Counting the bound states of the Woods–Saxon well of radius 2

In the continuum in three dimensions, H = −∇² + V(r) (ħ = 1, mass ½), with V(r) = −15/(1 + e^(r − 2)). For E = 0, −3 and −5, limit the number N(ℓ) of levels below E with angular momentum ℓ, and the total Σ(2ℓ + 1)N(ℓ).

Limits and their constants are rounded outwards to the digits shown (lower ones down, upper ones up), before being turned into whole counts. The tables' limits and the percentages come from the printed numbers.

In t = ln r, N(ℓ) counts the levels of −d²/dt² − q below −λ², where λ = ℓ + ½ and q = r²(E − V). At E = 0, q = 15r²/(1 + e^(r − 2)), which peaks at r ≈ 2.9. As q ≤ 36.49 ≤ 6.5², only ℓ ≤ 5 can count (Hardy). Each nodal interval needs its own share of ∫q₊^p dt, where q₊ = max(q, 0) (Bargmann for p = 1, otherwise Glaser–Martin–Grosse–Thirring):
∫q₊ dt ≈ 52.709, times 1/2, gives N ≤ 26.36/λ
∫q₊² dt ≈ 1296.1, times 3/16, gives N ≤ 243.1/λ³
∫q₊⁴ dt ≈ 1187500, times 945/8192, gives N ≤ 137000/λ⁷
∫√q₊ dt ≈ 13.365, times 2/π, gives N ≤ 8.51, as V is monotonic (Calogero–Cohn)
Solvable wells in t, with y ∝ r^b, give both limits. Morse's c + A(2y − y²) has ⌈(√A − √(λ² − c))/|b| − ½⌉ levels. Pöschl and Teller's c + Ay/(1 + y)² has ⌈(√(A + b²/4) − 2√(λ² − c))/b − ½⌉ levels. A negative count means none. Interval arithmetic proves:
(a) Aimed at ℓ = 4, y = (r/2.9)^(3/4) allows q ≥ −64.27 + 100(2y − y²), so N ≥ ⌈77/6 − 4√(λ² + 64.27)/3⌉.
(b) Aimed at ℓ = 0, y = (r/3.3)^(3/2) allows q ≥ −0.74 + 33(2y − y²), so N ≥ ⌈3.329 − 2√(λ² + 0.74)/3⌉.
(c) Aimed at ℓ = 4, y = (r/2.8)³ allows q ≤ 7.69 + 116y/(1 + y)², so N ≤ ⌈3.125 − 2√(λ² − 7.69)/3⌉ for λ² > 7.69.
(d) Aimed at ℓ = 0, y = (r/2.3)^(5/2) allows q ≤ 0.12 + 180y/(1 + y)², so N ≤ ⌈4.890 − 4√(λ² − 0.12)/5⌉.
The table has the three integral limits that depend on λ, which are to be rounded down, and the lettered ones, which are to be rounded up. Then come the range that all the limits prove, Calogero and Cohn's included, and the true N from a validated node count.
ℓ | p=1 | p=2 | p=4 | (a) | (b) | (c) | (d) | proved | N
0 | 52.8 | 1950 | 17600000 | 2.12 | 2.66 | none | 4.61 | 3–5 | 4
1 | 17.6 | 72.1 | 8020 | 1.95 | 2.17 | none | 3.73 | 3–4 | 3
2 | 10.6 | 15.6 | 225 | 1.63 | 1.56 | none | 2.91 | 2–3 | 3
3 | 7.54 | 5.67 | 21.3 | 1.16 | 0.92 | 1.71 | 2.11 | 2 | 2
4 | 5.86 | 2.67 | 3.67 | 0.57 | 0.27 | 0.77 | 1.31 | 1 | 1
5 | 4.80 | 1.47 | 0.90 | −0.13 | −0.39 | −0.04 | 0.50 | 0 | 0
The total, 51, is bracketed by 3 + 9 + 10 + 14 + 9 = 45 and 5 + 12 + 15 + 14 + 9 = 55. For ℓ ≤ 5, Bargmann alone allows 291, and all the integrals 125. Numerically, as λ rises from ½, N drops at λ ≈ 1.245, 2.652, 4.029 and 5.393. These have Σλ ≈ 13.319 and Σλ³ ≈ 242.84, which are 51% and 99.9% of their Lieb–Thirring limits, 26.36 and 243.1.

At E = −3, q = 15r²/(1 + e^(r − 2)) − 3r², which peaks at r ≈ 2.1 and vanishes at 3.39. As q ≤ 18.21 ≤ 4.5², only ℓ ≤ 3 can count. The integrals are about 20.635, 255.19, 58687 and 7.4025, so N ≤ 10.32/λ, 47.85/λ³, 6770/λ⁷ and 4.72.
(a) Aimed at ℓ = 2, y = (r/2.1)^(5/4) allows q ≥ −8.86 + 26(2y − y²), so N ≥ ⌈3.579 − 4√(λ² + 8.86)/5⌉.
(b) Aimed at ℓ = 0, y = (r/2.2)² allows q ≥ 18(2y − y²), so N ≥ ⌈1.621 − λ/2⌉.
(c) Aimed at ℓ = 2, y = (r/1.9)⁴ allows q ≤ 3.41 + 72y/(1 + y)², so N ≤ ⌈1.680 − √(λ² − 3.41)/2⌉ for λ² > 3.41.
(d) Aimed at ℓ = 0, y = (r/1.9)^(5/2) allows q ≤ 0.15 + 76y/(1 + y)², so N ≤ ⌈3.023 − 4√(λ² − 0.15)/5⌉.
ℓ | p=1 | p=2 | p=4 | (a) | (b) | (c) | (d) | proved | N
0 | 20.7 | 383 | 867000 | 1.16 | 1.37 | none | 2.78 | 2–3 | 2
1 | 6.88 | 14.2 | 397 | 0.91 | 0.87 | none | 1.87 | 1–2 | 2
2 | 4.13 | 3.07 | 11.1 | 0.46 | 0.37 | 0.84 | 1.05 | 1 | 1
3 | 2.95 | 1.12 | 1.06 | −0.10 | −0.13 | 0.20 | 0.25 | 0–1 | 0
The total, 13, is bracketed by 2 + 3 + 5 = 10 and 3 + 6 + 5 + 7 = 21.

At E = −5, q = 15r²/(1 + e^(r − 2)) − 5r², which peaks at r ≈ 1.8 and vanishes at 2.69. As q ≤ 10.53 ≤ 3.5², only ℓ ≤ 2 can count. The integrals are about 11.4703, 81.416, 6227.5 and 5.4623, so N ≤ 5.736/λ, 15.27/λ³, 718.4/λ⁷ and 3.48.
(a) Aimed at ℓ = 0, y = (r/1.8)² allows q ≥ 10(2y − y²), so N ≥ ⌈1.081 − λ/2⌉.
(b) Aimed at ℓ = 2, y = (r/1.7)⁴ allows q ≤ 3 + 31.2y/(1 + y)², so N ≤ ⌈0.984 − √(λ² − 3)/2⌉ for λ² > 3.
(c) Aimed at ℓ = 0, y = (r/1.4)³ allows q ≤ 0.21 + 52y/(1 + y)², so N ≤ ⌈1.956 − 2√(λ² − 0.21)/3⌉.
ℓ | p=1 | p=2 | p=4 | (a) | (b) | (c) | proved | N
0 | 11.5 | 123 | 92000 | 0.83 | none | 1.83 | 1–2 | 1
1 | 3.83 | 4.53 | 42.1 | 0.33 | none | 1.01 | 1–2 | 1
2 | 2.30 | 0.98 | 1.18 | −0.17 | 0.09 | 0.32 | 0 | 0
The total, 4, is bracketed by 1 + 3 = 4 and 2 + 6 = 8.